Partition function of an Ising antiferromagnet on a 4×4 square grid

Spins σ = ±1 on sites a to p have H = −ΣJσσ′ over 24 bonds.
J = −1: ab, ae, bc, bf, cg, dh, fg, fj, ij, im, ko, lp, no, op
J = −2: cd, ef, ei, gh, gk, hl, jk, jn, kl, mn
Bound ln Z at kT = 3.

Bounds are rounded outwards (lower ones down, upper ones up), and the gaps between them come from the printed numbers.

As a trial state, keep only the tree ae, bf, cd, cg, ef, ei, fj, gh, gk, jk, jn, kl, ko, lp, mn. Correlations multiply along it, with t₁ = tanh(1/3) = 0.3215 and t₂ = tanh(2/3) = 0.5828, so the other bonds' J⟨σσ⟩ are: ab via ef, t₁²t₂; bc via fjkg, t₁³t₂²; dh via cg, t₁t₂²; fg via jk, t₁t₂²; hl via gk, 2t₂³; ij via ef, t₁t₂²; im via efjn, t₁t₂⁴; no via jk, t₁t₂²; op via kl, t₁²t₂. Gibbs–Bogoliubov adds (2t₁²t₂ + 4t₁t₂² + 2t₂³ + t₁³t₂² + t₁t₂⁴)/T to 16 ln 2 + 6 ln cosh(1/3) + 9 ln cosh(2/3), so ln Z ≥ 13.618. Retuning the tree's correlations gives 13.920, with fj moving most, to −0.71.

If a random tree contains each bond with probability ρ, then H is the mean of tree models with couplings J/ρ, and convexity bounds ln Z from above. With the two trees
ae, bc, cd, cg, ef, ei, fg, fj, hl, im, jk, kl, ko, lp, mn
ab, bf, cd, dh, ef, ei, gh, gk, ij, jk, jn, kl, mn, no, op
equally likely, ln Z ≤ 16 ln 2 + 13 ln cosh(2/3) + 2 ln cosh(4/3) ≤ 15.203. Weighting all spanning trees by Π|J| makes ρ = |J| times the effective resistance: it runs from about 0.44 on fj to about 0.80 on mn. The unrounded values give 15.205.

Any n sites can hold Σρ ≤ n − 1, and within that limit the best ρ evens out |J|/ρ. Taking the densest part each time, and then contracting it, gives the bonds among g, h, k, l, with Σ|J| = 8 for three tree bonds; then ef, ei, fg, fj, ij, im, jk, jn, mn, with Σ|J| = 14 for six tree bonds; then the rest, with Σ|J| = 12 for six tree bonds. So ln Z ≤ 16 ln 2 + 3 ln cosh(8/9) + 6 ln cosh(7/9) + 6 ln cosh(2/3) ≤ 15.048, whatever the signs.

Splitting Z by the relative signs of some spins merges them into one, which feels the sum of their fields. Each line bounds one branch's ln Z with its own best ρ, after any constant ΣJσσ′/T among the merged spins.
g = l: field −c − f − 4h − 4k − p; 15 ln 2 + 2 ln cosh(4/3) + 6 ln cosh(7/9) + 6 ln cosh(2/3) ≤ 14.714
g = −l: field −c − f + p; 15 ln 2 + 5 ln cosh(11/15) + 3 ln cosh(2/3) + 5 ln cosh(8/15) + ln cosh(1/3) ≤ 12.993
g = l = b: field −a − 2c − 2f − 4h − 4k − p; 14 ln 2 + 2 ln cosh(4/3) + 8 ln cosh(5/6) + 3 ln cosh(2/3) ≤ 14.2468
g = l = −b: field a − 4h − 4k − p; 14 ln 2 + 2 ln cosh(4/3) + 5 ln cosh(11/15) + 5 ln cosh(2/3) + ln cosh(1/3) ≤ 13.4496
g = −l = b: field −a − 2c − 2f + p; 14 ln 2 + 5 ln cosh(11/15) + 7 ln cosh(2/3) + ln cosh(1/3) ≤ 12.4499
g = −l = −b: field a + p; 14 ln 2 + 5 ln cosh(11/15) + 3 ln cosh(2/3) + 3 ln cosh(4/9) + ln cosh(1/3) ≤ 11.9070
The table sums Z over these branches and those of further splits, giving each its own retuned tree for the lower bound. The spins are picked greedily for the upper bound, in an untimed search. Gaps are relative to ln Z − 16 ln 2, which by enumeration is 3.248.
spins merged | ln Z ≥ | ln Z ≤ | gap | time
gl | 14.003 | 14.879 | 27% | 0.2 s
glb | 14.109 | 14.785 | 21% | 0.3 s
glbd | 14.122 | 14.747 | 19% | 0.5 s
glbdj | 14.165 | 14.716 | 17% | 1 s
glbdje | 14.248 | 14.552 | 9.4% | 1 s
glbdjeo | 14.307 | 14.420 | 3.5% | 2 s
glbdjeom | 14.337 | 14.338 | 0.031% | 0.5 s

Of nine rings of 4 bonds, none is frustrated. Enumeration gives the levels −34 (×2), −30 (×4), −28 (×14), −26 (×12), … and ln Z = 14.338. Bethe's choice ρ = 1 gives 13.929, which the bounds already show to be too low. At other temperatures, without branching, ln Z is bounded as follows.
T | tree ≥ | exact | reweighted ≤
12 | 11.23 | 11.28 | 11.36
6 | 11.69 | 11.86 | 12.15
3/2 | 23.61 | 23.67 | 24.11
3/4 | 46.03 | 46.04 | 46.07